Lehmann's bounds on three ¹Σ⁺ levels of Li₂H₂⁶⁺ (line, R = 2 bohr)

Two electrons move in the continuum around fixed nuclei: Li(1), Li(2), H(1) and H(2) lie on a line in that order, with spacing R, where R = 2. In atomic units Ĥ = h₁ + h₂ + 1/r₁₂, with h = −∇²/2 − 3/r_Li(1) − 3/r_Li(2) − 1/r_H(1) − 1/r_H(2). Energies omit the nuclear repulsion, 1/2 + 3/2 + 9/2 + 2·3/4 + 3/6 = 8.5. The point group is C∞v, of whose rotations about the z axis only multiples of 45° are used to sort the states. In the sector ¹Σ⁺ (totally symmetric), the levels are E₀ ≤ E₁ ≤ …, with each multiplet counted once. Enclose the lowest few together.

Energy bounds are rounded outwards (lower ones and ρ down, upper ones up), and certified gaps are rounded up. Heights above E₀ and their percentages come from the printed bounds.

The states of h below −1.94 are counted by the eigenvalues above 1 of its Birman–Schwinger kernel. Expanding that in 1540 Sturmians, with a bound on the rest, shows that eigenvalue number 16 is at most 0.976, so there are only 15: 7×σ + 3×π + δ. Gaussian orbitals |i⟩ approximate those, and 5×σ + 2×π more allow for correlation. Bounds on their residuals prove h ≥ Σ eᵢ|i⟩⟨i| − 1.94(1 − P), where P projects on all 24. These are the main ones used below, with their radius about the centre of charge, their mean inverse distance from each kind of centre (which shows where they sit) and their e:

orbital | √⟨r²⟩ | ⟨1/r_Li(1)⟩ | ⟨1/r_Li(2)⟩ | ⟨1/r_H(1)⟩ | ⟨1/r_H(2)⟩ | e
1σ | 0.749 | 0.65 | 2.82 | 0.48 | 0.24 | −6.784
2σ | 1.98 | 2.84 | 0.70 | 0.27 | 0.17 | −6.411
3σ | 1.59 | 0.72 | 0.85 | 0.63 | 0.27 | −3.440
4σ | 1.9 | 0.51 | 0.85 | 0.78 | 0.32 | −3.179

Without repulsion a configuration has its bare energy, the sum of its e. A state with an electron outside P is only known to lie above −6.784 − 1.94 = −8.724, a ceiling on every bound from these orbitals. Bazley's projection restores part of the repulsion: by Cauchy–Schwarz, 1/r₁₂ is at least the operator that is (Q r₁₂ Q)⁻¹ on a set Q of configurations and 0 elsewhere, so that replacement lowers every level.

Alone in Q, a configuration is lifted by 1/⟨r₁₂⟩, which is less than its true ⟨1/r₁₂⟩, while the others stay at their bare energies. The lowest few are:

sector | configuration | bare | ⟨r₁₂⟩ | bare + 1/⟨r₁₂⟩ | ⟨1/r₁₂⟩
¹Σ⁺ | (1σ)² | −6.784 − 6.784 = −13.568 | 0.8812 | −12.43 | 1.70
¹Σ⁺ | 1σ 2σ | −6.784 − 6.411 = −13.195 | 1.720 | −12.61 | 0.856
¹Σ⁺ | (2σ)² | −6.411 − 6.411 = −12.822 | 0.9051 | −11.72 | 1.71
¹Σ⁺ | 1σ 3σ | −6.784 − 3.440 = −10.224 | 1.539 | −9.57 | 0.883
¹Σ⁺ | 1σ 4σ | −6.784 − 3.179 = −9.963 | 1.908 | −9.44 | 0.759
¹Σ⁺ | 2σ 3σ | −6.411 − 3.440 = −9.851 | 2.126 | −9.38 | 0.727
¹Σ⁺ | 2σ 4σ | −6.411 − 3.179 = −9.590 | 2.784 | −9.23 | 0.528

That projection supplies a ρ ≤ Eₙ. Take the lowest n Ritz functions ψ of K correlated Gaussians, with upper bounds λ and residuals r = (Ĥ − λ)ψ. If their matrix of (Ĥ − x)(Ĥ − ρ) has k negative eigenvalues, then at least k levels lie between x and ρ, so Eₙ₋ₖ > x. That is Lehmann's bound. Even with half its kinetic energy, h is certified to stay above −13.9. So with T the electrons' kinetic energy and any s > 0, Ĥ + c ≥ (T + s)/2 for c = 27.8 + s/2. Dividing the product by Ĥ + c gives a weighted bound, in which (ρ + c)μ takes the place of ‖r‖² when x is near λ, for a certified μ ≥ 2⟨r|(T + s)⁻¹|r⟩. For comparison, "one by one" estimates the gap from applying that to single functions from the top down, each taking as its ρ the better of the result for the level above and Bazley's bound on it.

¹Σ⁺ has 12·13/2 (σ⊗σ) + 5·6/2 (π⊗π) + 1·2/2 (δ⊗δ) = 94 configurations. With Q made from the lowest orbitals:

orbitals | size of Q | E₀ ≥ | E₁ ≥ | E₂ ≥ | E₃ ≥
1 | 1 | −13.195 | −12.822 | −12.434 | −10.224
2 | 3 | −12.744 | −12.119 | −11.495 | −10.224
3 | 6 | −12.737 | −12.113 | −11.477 | −9.963
5 | 7 | −12.736 | −12.110 | −11.476 | −9.963
8 | 13 | −12.736 | −12.064 | −11.458 | −9.588
15 | 35 | −12.730 | −12.052 | −11.429 | −9.573
19 | 56 | −12.724 | −11.973 | −11.410 | −9.550
24 | 94 | −12.718 | −11.926 | −11.301 | −9.545

Take n = 3, ρ = −9.545, s = 10 and c = 32.8. In brackets is each Ritz value's gap to its weighted lower bound, with both rounded outwards:

K | λ₀ | λ₁ | λ₂ | seconds
12 | −12.635 (1.007) | −11.677 (1.458) | −11.058 (1.994) | 0.6
24 | −12.676 (0.376) | −11.747 (0.268) | −11.129 (0.469) | 1.4
48 | −12.700 (0.041) | −11.758 (0.054) | −11.143 (0.068) | 3.6
96 | −12.7030 (0.0035) | −11.7608 (0.0056) | −11.1454 (0.0081) | 11
192 | −12.70325 (0.00028) | −11.76103 (0.00053) | −11.14564 (0.00078) | 36
384 | −12.703267 (0.000034) | −11.761050 (0.000050) | −11.14566 (0.00012) | 140

At K = 384, the certified gaps compare with the estimates from the matrix's diagonal alone:

level | ‖r‖²/(ρ − λ) | unweighted gap | μ(ρ + c)/(ρ − λ) | weighted gap | one by one
E₀ | 0.581/3.158267 ≈ 0.18 | 0.19 | 4.43×10⁻⁶·23.255/3.158267 ≈ 3.3×10⁻⁵ | 0.000034 | 9.9×10⁻⁵
E₁ | 0.409/2.216050 ≈ 0.18 | 0.19 | 4.60×10⁻⁶·23.255/2.216050 ≈ 4.8×10⁻⁵ | 0.000050 | 0.00016
E₂ | 0.485/1.60066 ≈ 0.30 | 0.31 | 7.51×10⁻⁶·23.255/1.60066 ≈ 0.00011 | 0.00012 | 0.00011

level | leading configurations (uncertified) | best enclosure | height above E₀
E₀ | 1σ 2σ 69%, (1σ)² 23% | [−12.703301, −12.703267] | —
E₁ | (1σ)² 73%, 1σ 2σ 22% | [−11.761100, −11.761050] | [0.942167, 0.942251] (±0.0045%)
E₂ | (2σ)² 89%, 1σ 2σ 6% | [−11.14578, −11.14566] | [1.557487, 1.557641] (±0.0049%)